Two-sided bounds on the ionization energies of BeH₂

BeH₂ is linear, in the order H–Be–H along z. It has Be–H = 1.33 Å. Ĥ is the Coulomb Hamiltonian of 4 electrons in all 12 6-31G orbitals outside a frozen core of 2 electrons, where Hartree–Fock (RHF) fills 2σg² 1σu². Its rounded integrals define a finite-basis problem, not the continuum one. Energies are in eV, with totals counted from E(RHF) = −15.759 Eh. The Fock levels are 2σg −13.24 (57% on H), 1σu −12.17 (51% on H), 1πu 2.43 (100% on Be), 3σg 5.56, 2σu 7.89, 4σg 11.91, 2πu 12.82, 3σu 15.93, 5σg 33.07 and 4σu 39.91. Percentages are uncertified weights of orbitals on sets of like atoms and, below, of vectors in excitations i → a of the RHF determinant (only the largest are listed).

ψ is the lowest of 332 ¹Ag states (in D₂h). Bound the vertical ionization energies I₁ ≤ I₂ ≤ …, counted within each symmetry, to ²B₁u and ²Ag states of BeH₂⁺ in the same orbitals, with trial spaces of up to n + 1 holes and n particles (1h, 2h1p, …) and sharp floors under higher levels. Bounds are rounded outwards. Widths are taken from the printed bounds; other table entries, intermediate steps and diagnostics use unrounded values.

As exceptions, the intervals for I + ε and comparisons between bounds come from the printed numbers. In the tables, the Ritz value θ₁ is an upper bound, and so is rounded up.

A converged Temple bound fixes ψ's energy at −1.0917. Counted from there, Ritz values θ_j are upper bounds on I_j. Let W be the Gram matrix of their residuals, with W₁₁ = σ₁². Let β_m be level m + 1, rounded down after an untimed diagonalization and proved by a Cholesky factorization, so that I_(m+1) ≥ β_m. If θ_m < β_m, the eigenvalues of the m×m matrix θ_j δ_jk − W_jk/√((β_m − θ_j)(β_m − θ_k)) are lower bounds on I₁ to I_m (Lehmann; Temple for m = 1).

²B₁u has 116 states, beginning with 93% 1σu hole, 79% 2σg 1σu → 3σg, 38% 1σu² → 2σu and 39% 2σg 1σu → 3σg, and β₁ = 23.47, β₂ = 26.09 and β₃ = 28.21. The bare 1σu hole has θ = 12.174 + 1.092, and 49% of its variance is from 2h1p terms; its largest part is 13% 2σg 1σu → 3σg. At 3h2p, θ₁ = 11.645, θ₂ = 23.523, W₁₁ = 1.566, W₂₂ = 2.134 and |W₁₂| = 0.04305. Temple gives I₁ ≥ 11.645 − 1.566/(23.47 − 11.645) ≈ 11.51. For m = 2 the diagonal is 11.645 − 1.566/14.445 = 11.54 and 23.523 − 2.134/2.567 = 22.69, and the coupling 0.04305/√(14.445×2.567) = 0.00707, so I₁ ≥ 11.53 and I₂ ≥ 22.69.
space | size | ms | θ₁ | σ₁ | I₁ ≥ (m = 1) | I₁ ≥ (m = 2) | I₁ ≥ (m = 3) | I₂ without β₁
1h | 1 | 0.6 | 13.27 | 6.78 | 8.75 | – | – | –
2h1p | 13 | 1 | 12.21 | 4.88 | 10.09 | −2.62 | 8.08 | [10.72, 24.91]
3h2p | 57 | 1 | 11.645 | 1.25 | 11.512 | 11.536 | 11.550 | [23.05, 23.53]
At 3h2p, m = 3 is 1.4 times as tight as Temple. At 2h1p, m = 2 is 7.0 times looser than Temple.

²Ag has 116 states, beginning with 93% 2σg hole, 43% 1σu² → 3σg, 61% 2σg 1σu → 2σu and 35% 1σu² → 4σg, and β₁ = 21.33, β₂ = 26.79 and β₃ = 28.06. The bare 2σg hole has θ = 13.235 + 1.092, and 43% of its variance is from 2h1p terms; its largest part is 10% 2σg² 1σu → 5σg 4σu. At 2h1p, Temple gives I₁ ≥ 13.347 − 4.909²/(21.33 − 13.347) ≈ 10.32.
space | size | ms | θ₁ | σ₁ | I₁ ≥ (m = 1) | I₁ ≥ (m = 2) | I₁ ≥ (m = 3)
1h | 1 | 0.5 | 14.33 | 6.65 | 8.01 | – | –
2h1p | 13 | 0.6 | 13.35 | 4.91 | 10.32 | 11.55 | −125
3h2p | 57 | 1 | 12.835 | 1.18 | 12.670 | 12.734 | 12.742
At 3h2p, m = 3 is 1.8 times as tight as Temple. At 2h1p, m = 3 is 46 times looser than Temple.

The best bounds, including those from β, compare with Koopmans' theorem (ε is the Fock level, as rounded) as follows, for the distinct tabulated levels enclosed to within 2 eV:
state | largest part | I | width/I | Koopmans' −ε | I + ε
1 ²B₁u | 93% 1σu hole | [11.550, 11.645] | 0.82% | 12.17 | [−0.620, −0.525]
1 ²Ag | 93% 2σg hole | [12.742, 12.835] | 0.73% | 13.24 | [−0.498, −0.405]
2 ²B₁u | 79% 2σg 1σu → 3σg | [23.47, 23.53] | 0.26% | – | –